Testing the largest local energy for a Morse-like well

(a) A particle on the line has H = −d²/dx² + V with V = (1/2)e^(−4x) − 6e^(−x) (ħ²/2m = 1). E₀ is its lowest energy. Put y = e^(−x) > 0, so that y′ = −y and V = y⁴/2 − 6y. Let φ > 0 have −φ′/φ = W, where W = −3y² − 3y + 1/2. Prove or refute the claim E₀ ≤ sup Hφ/φ.
(b) As in (a), with V = 9e^(−4x) − 6e^(−x) (which becomes 9y⁴ − 6y) and W = −4y² − 4y + 1/2.

Bounds are rounded outwards (lower ones down, upper ones up). Gaps and percentages come from the rounded numbers as printed.

(a) The local energy is U = Hφ/φ = V + W′ − W². Here
  W′ = 6y² + 3y and W² = 9y⁴ + 18y³ + 6y² − 3y + 1/4
  U = −17y⁴/2 − 18y³ − 1/4
  −1/4 − U = 17y⁴/2 + 18y³ ≥ 0
so sup U ≤ −1/4 = −0.25. As W runs from −∞ to 1/2, φ decays and its energy is an average of U, and the claim is true.

The other half of Barta's inequality, E₀ ≥ inf U, holds for any other W too, and needs no decay. With W = by² + a, U = (1/2 − b²)y⁴ − (2ab + 2b)y² − 6y − a², and inf U is largest near a = 0.891 and b = −0.707. For W = 1 − 2y²/3,
  W′ = 4y²/3 and W² = 4y⁴/9 − 4y²/3 + 1
  U = y⁴/18 + 8y²/3 − 6y − 1
  U + 35/8 = y⁴/18 + 8y²/3 − 6y + 27/8 = (8/3)(y − 9/8)² + y⁴/18 ≥ 0
so E₀ ≥ −35/8 = −4.375.

Upper bound. Take ψ = χ = y^(5/2) e^(−5y/2), so that ψ′/χ = 5y/2 − 5/2. Averaging over the normalized χ², ⟨yⁿ⁺¹⟩/⟨yⁿ⟩ = (n + 5)/5, so ⟨y⟩ = 1, ⟨y²⟩ = 6/5 and ⟨y⁴⟩ = 336/125. Then
  kinetic = ⟨25y²/4 − 25y/2 + 25/4⟩ = 15/2 − 25/2 + 25/4 = 5/4
  potential = ⟨y⁴/2 − 6y⟩ = 168/125 − 6 = −582/125
and E₀ ≤ 5/4 − 582/125 = −1703/500 = −3.406.

So −4.375 ≤ E₀ ≤ −3.406, a gap of 32% of the zero-point energy (3.04). Numerically (uncertified) E₀ ≈ −3.4524. On the same scale the lower bound misses it by 30%, and the upper bounds −0.250 and −3.406 by 105% and 1.5%.

(b) Here
  W′ = 8y² + 4y and W² = 16y⁴ + 32y³ + 12y² − 4y + 1/4
  U = −7y⁴ − 32y³ − 4y² + 2y − 1/4
  −7/64 − U = 7y⁴ + 32y³ + 4y² − 2y + 9/64 = (y − 1/8)²(7y² + 135y/4 + 505/64) + (71/16)(y − 1/16)² ≥ 0
so sup U ≤ −7/64 < −0.109. As W runs from −∞ to 1/2, φ decays and its energy is an average of U, and the claim is true.

With W = ky² + by + a, U = (9 − k²)y⁴ − 2bky³ − (2ak + b² + 2k)y² − (2ab + b + 6)y − a², and inf U is largest near a = 0.856, b = −1.82 and k = −2.15. For W = −11y²/5 − 44y/25 + 21/25,
  W′ = 22y²/5 + 44y/25 and W² = 121y⁴/25 + 968y³/125 − 374y²/625 − 1848y/625 + 441/625
  U = 104y⁴/25 − 968y³/125 + 3124y²/625 − 802y/625 − 441/625
  U + 41/50 = (y − 7/10)²[(104/25)(y − 3/13)² + 178/40625] + (144/3125)(y − 17/60)² ≥ 0
so E₀ ≥ −41/50 = −0.82.

Upper bound. Take ψ = χ = y e^(−7y/2), so that ψ′/χ = 7y/2 − 1. Averaging over the normalized χ², ⟨yⁿ⁺¹⟩/⟨yⁿ⟩ = (n + 2)/7, so ⟨y⟩ = 2/7, ⟨y²⟩ = 6/49 and ⟨y⁴⟩ = 120/2401. Then
  kinetic = ⟨49y²/4 − 7y + 1⟩ = 3/2 − 2 + 1 = 1/2
  potential = ⟨9y⁴ − 6y⟩ = 1080/2401 − 12/7 = −3036/2401
and E₀ ≤ 1/2 − 3036/2401 = −3671/4802 < −0.764.

So −0.820 ≤ E₀ ≤ −0.764, a gap of 7.0% of the binding energy. Numerically (uncertified) E₀ ≈ −0.7987. On the same scale the lower bound misses it by 2.7%, and the upper bounds −0.109 and −0.764 by 86% and 4.3%.